Building a superpotential for a two-Gaussian nucleon–nucleon potential, one function at a time

In the continuum in three dimensions, H = −41.5∇² + V(r), in MeV and fm, with V(r) = 150e^(−1.5r²) − 180e^(−0.6r²). Bound the lowest level E with ℓ = 0 by factorizing H. Errors are relative to the binding energy.

Bounds are rounded outwards (lower ones down, upper ones up). Errors come from the printed numbers, unless stated otherwise.

For ℓ = 0 and any φ(r), let A = d/dr − 1/r + φ. On reduced radial functions H = 41.5A†A + L, where L = V + 41.5(φ′ + 2φ/r − φ²), so E ≥ inf L (Barta), as A†A ≥ 0. If the solution of Au = 0 has a finite norm and energy, it gives the upper bound ⟨L⟩. Maximizing inf L is a convex problem. Of 27 candidate terms, each step adds the one that does best and can be rounded and proved in interval arithmetic, with near ties going to the shorter formula. A few of the others, picked by rank, are compared with it, using unrounded and uncertified optima. The tables give each step's bounds, L at a few radii, and the time to round and prove the lower bound. Errors are measured from the middle of the node count's interval.

1. Alone, r/(4 + r²) leaves an error of 132%. Using r e^(−0.5r) instead would make it 1.1 times as large, and using r e^(−0.04r²) instead would make it 1.3 times as large. With φ = 3.6r/(4 + r²), L = 448.2/(4 + r²) − 836.64r²/(4 + r²)² − 180e^(−0.6r²) + 150e^(−1.5r²) ≥ −18.6, tightest at r ≈ 1.4. Here u = r (4 + r²)^(−1.8).
2. Adding r e^(−r²) removes 85% of the error. That gain would be 79% as large with r/(1 + r²), under 1% with 1/√r and under 1% with a constant. With φ = 3.42r/(4 + r²) − 0.6r e^(−r²), L = 425.79/(4 + r²) − 769.2606r²/(4 + r²)² − 180e^(−0.6r²) − 74.7e^(−r²) + 49.8r²e^(−r²) + 170.316r²e^(−r²)/(4 + r²) + 150e^(−1.5r²) − 14.94r²e^(−2r²) ≥ −9.64, tightest at r ≈ 0.96 and 3.7. Here u = r (4 + r²)^(−1.71) exp(−0.3e^(−r²)).
3. Adding r e^(−0.04r²) removes 62% of the error. That gain would be 87% as large with r/(25 + r²), under 1% with 1/√r and under 1% with a constant. With φ = 4r/(4 + r²) − 0.67r e^(−r²) − 0.088r e^(−0.04r²), φ′ = 4/(4 + r²) − 8r²/(4 + r²)² + 0.67(2r² − 1)e^(−r²) + 0.00352(2r² − 25)e^(−0.04r²) and L ≥ −8.63, tightest at r ≈ 1.0 and 2.7.
4. Adding r e^(−0.5r) removes 36% of the error. That gain would be 63% as large with r/√(25 + r²). With φ = 4.9r/(4 + r²) − 0.64r e^(−r²) − 0.075r e^(−0.04r²) − 0.336r e^(−0.5r), φ′ = −4.9(2 + r)(r − 2)/(4 + r²)² + 0.64(2r² − 1)e^(−r²) + 0.003(2r² − 25)e^(−0.04r²) + 0.168(r − 2)e^(−0.5r) and L ≥ −8.41, tightest at r ≈ 1.1 and 2.0.
5. Adding e^(−0.5r) removes 68% of the error. That gain would be 99.7% as large with 1/(0.5 + r). With φ = 6.03r/(4 + r²) − 0.634r e^(−r²) − 0.0546r e^(−0.04r²) − 0.7753r e^(−0.5r) + 0.0195e^(−0.5r), φ′ = −6.03(2 + r)(r − 2)/(4 + r²)² + 0.634(2r² − 1)e^(−r²) + 0.002184(2r² − 25)e^(−0.04r²) + 0.38765(r − 2)e^(−0.5r) − 0.00975e^(−0.5r) and L ≥ −8.14, tightest at r ≈ 0.24, 0.96, 1.9, 3.1 and 8.7.

A validated node count gives −8.01140 < E < −8.01139.
step | lower | error | upper | error | L(0.3) | L(1) | L(1.8) | L(3.2) | L(7) | time
1 | −18.6 | 132% | −6.82 | 15% | 65.6 | −9.1 | −14.4 | −11.2 | −6.1 | 10 ms
2 | −9.64 | 20% | −7.974 | 0.47% | −1.39 | −9.58 | −7.03 | −9.31 | −5.39 | 40 ms
3 | −8.63 | 7.7% | −7.928 | 1.0% | −2.35 | −8.60 | −8.44 | −8.48 | −4.01 | 60 ms
4 | −8.41 | 5.0% | −7.984 | 0.34% | −4.68 | −8.34 | −8.39 | −8.31 | −5.44 | 0.1 s
5 | −8.14 | 1.6% | −8.0099 | 0.019% | −8.01 | −8.13 | −8.12 | −8.13 | −7.72 | 0.2 s

Refitting without one term multiplies the final unrounded error by 14 (r/(4 + r²)), 61 (r e^(−r²)), 6.7 (r e^(−0.04r²)), 4.9 (r e^(−0.5r)) and 3.1 (e^(−0.5r)). At step 5 the dual optimum (uncertified), the lowest-energy distribution that these terms can't rule out, puts probabilities 0.014, 0.320, 0.307, 0.305 and 0.054 at r ≈ 0.234, 0.988, 1.93, 3.09 and 8.65. Its ⟨r⟩ ≈ 2.32 and ⟨V⟩ ≈ −27.4 compare with the true 2.10 and −28.0.